Closed-form bounds for a benzenoid C₃₃H₁₉ radical of eight rings in the Hubbard model

The molecule is C₃₃H₁₉, with the SMILES [CH]1C=CC=C2C=C3C=C4C(=CC5=C6C=CC7=CC=CC=C7C6=CC6=CC=CC4=C65)C=C3C=C12. Its 33 carbons, numbered in that order, have one π orbital each, and the 40 bonds are 1–2–…–29, 30–31–32–33, 1–33, 5–33, 7–31, 9–28, 10–30, 12–29, 13–22, 16–21 and 24–29. The Hamiltonian is H = −t Σ hᵢⱼ + U Σ nᵢ↑nᵢ↓, where hᵢⱼ = Σσ (c†ᵢσ cⱼσ + h.c.) hops along a bond. Here t = 1 and U = 1, so energies are in units of t.

We bracket E₀, the lowest energy of this finite lattice model with 33 π electrons, from the bond graph and its spectrum. Working figures are rounded, while bounds come from interval arithmetic.

Bounds are rounded outwards (lower ones down, upper ones up), and working figures to the nearest. Gaps and percentages come from the printed bounds.

The graph is bipartite, with the 17 atoms 1, 3, 5, 7, 9, 11, 13, 15, 17, 19, 21, 23, 25, 27, 29, 30 and 32 on one sublattice and 16 on the other, so by Lieb's theorem the ground state has spin 1/2. Its adjacency matrix A has one zero eigenvalue, and the others are ±x, where y = x² solves y¹⁶ − 40y¹⁵ + 719y¹⁴ − … + 3964 = 0. So x = 2.60426, 2.42725, 2.27466, 2.02735, 1.83214, 1.68597, 1.48395, 1.41421, 1.33929, 1.20976, 1.11233, 1.07228, 0.87965, 0.77580, 0.70050 and 0.36065. Dropping the repulsion gives E₀ ≥ −2Σx ≥ −46.401.

Langer and Mattis's bound splits H − 8.25 by spin, into two copies of Tσ + 0.25Σsᵢ(nᵢσ − ½), where Tσ is one spin's hopping and sᵢ = 2nᵢ,−σ − 1 = ±1 is conserved. With s the diagonal matrix of those signs, each is at least −½tr√(A² + 0.0625 − 0.25(As + sA)). Changing sign on one sublattice reverses only the last term, so by concavity it can be dropped:
E₀ ≥ 8.25 − tr√(A² + 0.0625) ≈ 8.25 − 2(2.6162 + 2.4401 + 2.2884 + 2.0427 + 1.8491 + 1.7044 + 1.5049 + 1.4361 + 1.3624 + 1.2353 + 1.1401 + 1.1010 + 0.9145 + 0.8151 + 0.7438 + 0.4388) − 0.25 = −39.2658, and the certified bound is E₀ ≥ −39.266.

Counting closed walks avoids the eigenvalues. From tr A² = 80, Jensen's inequality gives E₀ ≥ 8.25 − 33√(80/33 + 0.0625) ≥ −43.790. The graph has 40 bonds, 61 two-bond paths, 93 three-bond paths, 14 three-armed stars and eight 6-cycles, so tr A⁴ = 2×40 + 4×61 = 324 and tr A⁶ = 2×40 + 12×61 + 6×93 + 12×14 + 12×8 = 1634. The Gauss rule with these moments of y = x² has nodes at the roots of 2146y² − 14001y + 12872, 1.1073 and 5.4169, with weights 22.9158 and 10.0842. It can only overestimate √(y + 0.0625), whose fourth derivative is negative, so E₀ ≥ −40.141, which recovers 81% of the 4.524 that Jensen lost.

For upper bounds, let the two spins fill the negative levels of −A with opposite staggered potentials ±Δ. At Δ = 0.05, with ω = √(x² + Δ²), each eigenvalue ±x contributes −x²/ω to the hopping energy and Δ/ω to the total staggered moment.

x | eigenvalues | ω | x²/ω | Δ/ω
2.60426 | 2 | 2.60474 | 2.60378 | 0.01920
2.42725 | 2 | 2.42776 | 2.42674 | 0.02060
2.27466 | 2 | 2.27521 | 2.27411 | 0.02198
2.02735 | 2 | 2.02797 | 2.02673 | 0.02466
1.83214 | 2 | 1.83282 | 1.83146 | 0.02728
1.68597 | 2 | 1.68671 | 1.68523 | 0.02964
1.48395 | 2 | 1.48479 | 1.48311 | 0.03367
1.41421 | 2 | 1.41509 | 1.41333 | 0.03533
1.33929 | 2 | 1.34022 | 1.33836 | 0.03731
1.20976 | 2 | 1.21079 | 1.20873 | 0.04130
1.11233 | 2 | 1.11345 | 1.11121 | 0.04491
1.07228 | 2 | 1.07345 | 1.07111 | 0.04658
0.87965 | 2 | 0.88107 | 0.87823 | 0.05675
0.77580 | 2 | 0.77741 | 0.77419 | 0.06432
0.70050 | 2 | 0.70228 | 0.69872 | 0.07120
0.36065 | 2 | 0.36410 | 0.35723 | 0.13732
0.00000 | 1 | 0.05000 | 0.00000 | 1.00000

The hopping energy is −46.36454, and the moment per atom is m = 0.073458. Each atom's double occupancy is (1 − mᵢ²)/4, and uneven moments only lower the total, so this spin-density wave's repulsion is at most 8.25(1 − m²) ≈ 8.20548, and E₀ ≤ −38.159. A self-consistent unrestricted determinant reaches −38.187, with |n↑ − n↓| = 0.25 (11), 0.24 (23), 0.15 (30), 0.10 (13, 15, 25, 27), 0.08 (32), 0.04 (12, 29), 0.03 (6, 8, 9, 10, 14, 17, 19, 21, 22, 24, 26), 0.02 (1, 3, 5, 7, 28, 31) and 0.01 (2, 4, 16, 18, 20, 33) on the atoms in brackets.

A product of singlets puts the six-electron ground state on the hexagons {1, 2, 3, 4, 5, 33}, {7, 8, 9, 10, 30, 31}, {12, 13, 22, 23, 24, 29} and {16, 17, 18, 19, 20, 21} (at most −6.6011 each) and the two-electron one on 14–15, 25–26 and 27–28 (0.5 − √4.25 = −1.5616 each), and leaves one electron on each of atoms 6, 11 and 32. The other 13 bonds average to zero, so E₀ ≤ −31.089.

With the unrestricted determinant, −39.266 ≤ E₀ ≤ −38.187, a gap of 2.8% of that state's binding energy from separate atoms. Redoing the closed-form constructions at other U gives:

U | E₀ ≥ | ≤ spin-density wave | ≤ product of singlets | gap to the best of these
0.5 | −42.622 | −42.278 | −34.397 | 0.81%
2 | −33.648 | −30.000 | −25.345 | 12%
4 | −25.628 | −18.295 | −17.160 | 40%
8 | −16.715 | −9.758 | −9.608 | 71%
16 | −9.450 | −4.968 | −4.979 | 90%